Weighted Anderson clusters for the spin-½ Heisenberg J₁–J₂ chain with four-spin exchange

Each site n ∈ ℤ has a spin Sₙ of length ½ (ħ = 1), and

H = Σₙ [Sₙ·Sₙ₊₁ + Sₙ·Sₙ₊₂ − 2 (Sₙ·Sₙ₊₁)(Sₙ₊₂·Sₙ₊₃)].

Bound the ground-state energy per site, e, by sharing each coupling among its copies in a finite cluster, equally and then optimally.

Gaps come from the printed, rounded bounds.

If the translates of K add up to H, then e is at least K's lowest level. All bounds are verified and rounded outwards. On S₁…S₄, equal shares give

K = (1/3) (S₁·S₂ + S₂·S₃ + S₃·S₄) + (1/2) (S₁·S₃ + S₂·S₄) − 2 (S₁·S₂)(S₃·S₄).

For total spin 0, with S₁ + S₂ of length 0 or 1, the matrix is [[−13/8, −√3/6], [−√3/6, −5/8]]. The sectors of K begin at −(27 + 8√3)/24 ≈ −1.7024 for total spin 0 (2 multiplets), −0.331 for 1 (3) and 0.375 for 2 (1). So e ≥ −1.703.

The lowest multiplet has ⟨S₁·S₂⟩ = −0.68, ⟨S₂·S₃⟩ = 0.18 and ⟨S₃·S₄⟩ = −0.68. To first order, moving part of a positive coupling to a copy with a higher mean raises the level. Optimizing and rounding gives

K = S₂·S₃ + 0.5 S₁·S₃ + 0.5 S₂·S₄ − 2 (S₁·S₂)(S₃·S₄).

For total spin 0, with S₁ + S₂ of length 0 or 1, the matrix is [[−9/8, 0], [0, −9/8]]. The sectors of K begin at −1.125 for total spin 0, −0.832 for 1 and 0.375 for 2. So e ≥ −1.125.

Matrix-product states of bond dimension χ give e ≤ −0.944 (χ = 2), −0.9665 (χ = 4) and −0.9675 (χ = 8 to 48). For 10 of the 11 clusters tried, picked by their results, the table has the lower bound with equal shares, that level's total spin, and the bound with optimized shares. A gap is the distance to −0.9675 as a fraction of |e| ≈ 0.9675.

cluster | states | equal shares | total spin | gap | optimized | gap | time
S₁…S₄ | 16 | −1.703 | 0 | 76% | −1.125 | 16% | 0.01 s
S₁…S₅ | 32 | −1.016 | ½ | 5.0% | −1.016 | 5.0% | 0.02 s
S₁…S₆ | 64 | −1.250 | 0 | 29% | −1.016 | 5.0% | 0.03 s
S₁…S₇ | 128 | −1.002 | ½ | 3.6% | −0.989 | 2.2% | 0.06 s
S₁…S₈ | 256 | −1.147 | 0 | 19% | −0.989 | 2.2% | 0.2 s
S₁…S₉ | 512 | −0.986 | ½ | 1.9% | −0.9775 | 1.0% | 0.3 s
S₁…S₁₀ | 1024 | −1.100 | 0 | 14% | −0.9750 | 0.78% | 3 s
S₁…S₁₁ | 2048 | −0.980 | ½ | 1.3% | −0.9717 | 0.43% | 3 s
S₁…S₁₂ | 4096 | −1.072 | 0 | 11% | −0.9710 | 0.36% | 16 s
S₁…S₁₃ | 8192 | −0.9765 | ½ | 0.93% | −0.9698 (unconverged) | 0.24% | 20 s

So −0.9698 ≤ e ≤ −0.9675. The lower bound comes from the row S₁…S₁₃, by a separate certificate that is not printed. Optimized, S₁…S₁₀ already beats the −0.9765 of 13 spins with equal shares. On S₁…S₁₁ optimizing gains 0.0083. With the rest kept equal, reweighting Sₙ·Sₙ₊₁ and Sₙ·Sₙ₊₂ alone recovers 86% of the unrounded gain; (Sₙ·Sₙ₊₁)(Sₙ₊₂·Sₙ₊₃) alone, 30% (separate gains need not add up).

On S₁…S₁₂, the rounded shares below, listed from left to right, prove e ≥ −0.9710. At the optimum, some state of the lowest level gives all copies of a term one mean. The means are uncertified.

term | copies' means at equal shares | new shares | common mean at the optimum | trial state
Sₙ·Sₙ₊₁ | −0.72, 0.12, −0.71, 0.09, −0.72, 0.09, −0.72, 0.09, −0.71, 0.12, −0.72 | −0.104, 0.04, 0.041, 0.17, 0.312, 0.054, 0.303, 0.178, 0.061, 0.059, −0.114 | −0.329 | −0.320
Sₙ·Sₙ₊₂ | −0.14, −0.14, −0.10, −0.10, −0.10, −0.10, −0.10, −0.10, −0.14, −0.14 | −0.047, 0.123, 0.024, 0.259, 0.133, 0.121, 0.27, 0.023, 0.143, −0.049 | −0.077 | −0.093
(Sₙ·Sₙ₊₁)(Sₙ₊₂·Sₙ₊₃) | 0.54, 0.02, 0.53, 0.02, 0.53, 0.02, 0.53, 0.02, 0.54 | −0.165, −0.114, −0.226, −0.388, −0.208, −0.38, −0.227, −0.116, −0.176 | 0.283 | 0.277

Periodic rings have the uncertified energies per site −0.9689 for 14 sites (inside [−0.9698, −0.9675]), −0.8846 for 15 (above) and −0.9682 for 16 (inside).

With coupling J on (Sₙ·Sₙ₊₁)(Sₙ₊₂·Sₙ₊₃), the cluster S₁…S₄ has these rounded best shares. The upper bounds use χ ≤ 16.

J | equal-share bound | shares of Sₙ·Sₙ₊₁ | Sₙ·Sₙ₊₂ | e ≥ | e ≤
−0.5 | −0.971 | 0.2, 0.6, 0.2 | 0.5, 0.5 | −0.845 | −0.578
−1 | −1.195 | 0.125, 0.75, 0.125 | 0.5, 0.5 | −0.9375 | −0.698
−3 | −2.242 | −0.125, 1.25, −0.125 | 0.5, 0.5 | −1.5625 | −1.248
−4 | −2.791 | −0.25, 1.5, −0.25 | 0.5, 0.5 | −2 | −1.533